Moment hierarchy for the spin-1 Heisenberg model on the J₁–J₂ triangular lattice, J = (1, 0.5)

Spins 1 sit on the infinite J₁–J₂ triangular lattice. Its 2D cell has one site (A), and A(1,0) is A shifted by (1,0) cells. Each cell's six bonds form two symmetry classes:
class 1, J₁ = 1: A–A(1,0), A–A(0,1), A–A(1,−1) (first neighbours, making a connected net)
class 2, J₂ = 0.5: A–A(1,1), A–A(2,−1), A–A(1,−2) (second neighbours, making separate nets)
H = Σ J Sᵢ·Sⱼ counts each bond once, with ħ = 1. Bound the ground-state energy per site, e.

Bounds and proved ranges are rounded outwards (lower ends down, upper ends up), and a tiny safety margin can shift even round values. Gaps and percentages come from the printed numbers.

Let c₁, c₂ be the means of ⟨S·S⟩ over each class. Then e = 3c₁ + 1.5 c₂. Adding angular momenta shows 3c₁ + 3c₂ ≥ −4 on a tetrahedron (A, A(1,0), A(0,−1), A(−1,1)) and 5c₁ + c₂ ≥ −4 on a tetrahedron (A, A(1,0), A(0,1), A(1,1)). Multiplying by 0.375 and 0.375 and summing gives e ≥ −3.0000.

Any state bounds e from above. These repeat a unit along the given cell vectors, perhaps with commuting or disjoint gates on top, so that interval arithmetic can evaluate them on the infinite lattice.
optimized unit | repeated by | e ≤
two unentangled spins | (1,0) (1,−2) | −1.5 + 10⁻⁶
two spins with 12 commuting gates exp(−iθSᶻSᶻ), one a bond, in local axes | (1,0) (1,−2) | −1.7576
one 10-site cluster | (4,−2) (1,2) | −1.7100
one 10-site cluster joined by three 3-site gates | (4,−2) (1,2) | −1.7802

The matrix ⟨P†Q⟩ over any list of operators is positive semidefinite in every state. A ground state averaged over symmetries keeps its energy, so entries can be equated under translations and 12 point operations, and many vanish or coincide by spin symmetries and time reversal. Optimizing over the remaining entries, or moments, is a semidefinite program, whose dual certificate is verified in interval arithmetic. The list is centred on A, with 1 included, and reach is the sum of an operator's sites' distances from the centre, in bonds. For example, with A, A(1,0), A(1,1) as sites 0 to 2, the matrix's real part, summed over components, includes
P \ Q | S₀ | S₁ | S₂ | iS₀×S₁ | iS₀×S₂
S₀ | 2 | c₁ | c₂ | −c₁ | −c₂
S₁ | c₁ | 2 | c₁ | c₁ | 0
S₂ | c₂ | c₁ | 2 | 0 | c₂
iS₀×S₁ | −c₁ | c₁ | 0 | 4 − c₁ − ⟨(S₀·S₁)²⟩ | 2c₁ − Re⟨(S₀·S₁)(S₀·S₂)⟩
iS₀×S₂ | −c₂ | 0 | c₂ | 2c₁ − Re⟨(S₀·S₁)(S₀·S₂)⟩ | 4 − c₂ − ⟨(S₀·S₂)²⟩

rung | operators added (how many) | moments | e ≥ | relative gap to −1.7802 | uncertified c₁, c₂ | seconds
1 | Sᵢ to reach 1 (13) | 6 | −3.0001 | 69% | −0.67, −0.67 | <0.1
2 | Sᵢ to reach 3 (91) | 36 | −3.0001 | 69% | −0.67, −0.67 | <0.1
3 | Sᵢ·Sⱼ on bonds to reach 4 (192) | 263 | −3.0001 | 69% | −0.67, −0.67 | 0.5
4 | Sᵢ×Sⱼ on bonds to reach 3 (114) | 485 | −2.0350 | 14% | −0.47, −0.41 | 2
5 | rank-2 SᵢSⱼ on bonds to reach 3 (114) | 485 | −2.0350 | 14% | −0.47, −0.41 | 3
6 | products of spins two steps apart to reach 2 (198) | 1282 | −1.8778 | 5.5% | −0.45, −0.35 | 6
7 | Sᵢ to reach 5 (241); Sᵢ·Sⱼ on bonds to reach 6 (450); Sᵢ×Sⱼ on bonds to reach 4 (192); rank-2 SᵢSⱼ on bonds to reach 6 (450) | 3929 | −1.8715 | 5.1% | −0.45, −0.35 | 130
Rank 2 is the symmetric traceless part of the tensor product, and pairs two steps apart get all three products. Here and below, a list inherits the bound of any list that it contains, where that is higher than its own solve gave.

Starting from rung 6's −1.8778, each group of operators is either dropped or extended by one shell, and the extensions' gains were used to choose rung 7:
operators | e ≥ if dropped | next reach (how many) | moments | e ≥ if extended
Sᵢ | −2.3151 | 4 (157) | 1306 | −1.8734
Sᵢ·Sⱼ on bonds | −1.9379 | 5 (324) | 1652 | −1.8778
Sᵢ×Sⱼ on bonds | −1.9379 | 4 (192) | 1737 | −1.8776
rank-2 SᵢSⱼ on bonds | −1.8779 | 4 (192) | 1737 | −1.8778
products of spins two steps apart | −2.0350 | 3 (666) | 2822 | −1.8766
Dropping Sᵢ costs most, 0.4373 or 448% of that rung's gap. Of the extensions that were run, that of Sᵢ gains most, 0.0044 or 4.5% of that rung's gap. Adding Sᵢ×Sⱼ on bonds gained 0.9651 at first, but only 0.0601 of that is lost by dropping them now.

Rung 7 raises the −3.0000 worked out above to −1.8715, with a separate certificate that isn't printed. So −1.8715 ≤ e ≤ −1.7802, which is 0.2802 to 0.3715 below the unentangled state's −1.5. Minimizing and maximizing a mean under rung 6 and e ≤ −1.7802 bounds it too.
symmetry-averaged mean | rung 7, uncertified | best trial state | proved range
c₁ | −0.448 | −0.447 | −0.518 to −0.345
c₂ | −0.351 | −0.293 | −0.496 to −0.151
S·S on A–A(2,0) (2 steps) | 0.861 | not run | 0.558 to 0.982
S·S on A–A(2,1) (2 steps) | −0.247 | not run | −0.357 to −0.020
S·S on A–A(3,1) (3 steps) | −0.299 | not run | −0.548 to 0.087
S·S on A–A(4,0) (3 steps) | 0.809 | not run | ≥ −0.074
S·S on A–A(5,0) (4 steps) | −0.251 | not run | not run

At other values of J₂, rung 6 and a state with commuting gates, its repeating unit and angles chosen afresh for each row, give these bounds, beside the rung's uncertified means:
J₂ | e ≥ | e ≤ | relative gap | c₁ | c₂ | S·S on A–A(2,0)
−0.1 | −2.1685 | −2.0276 | 6.9% | −0.64 | 0.86 | −0.38
0.1 | −1.7169 | −1.4893 | 15% | −0.63 | 0.53 | −0.05
0.3 | −1.6968 | −1.5750 | 7.7% | −0.50 | −0.23 | 0.78
0.7 | −2.1094 | −1.9705 | 7.0% | −0.41 | −0.42 | 0.86
0.9 | −2.3760 | −2.2013 | 7.9% | −0.36 | −0.48 | 0.74
1.3 | −3.0072 | −2.7009 | 11% | −0.28 | −0.56 | 0.58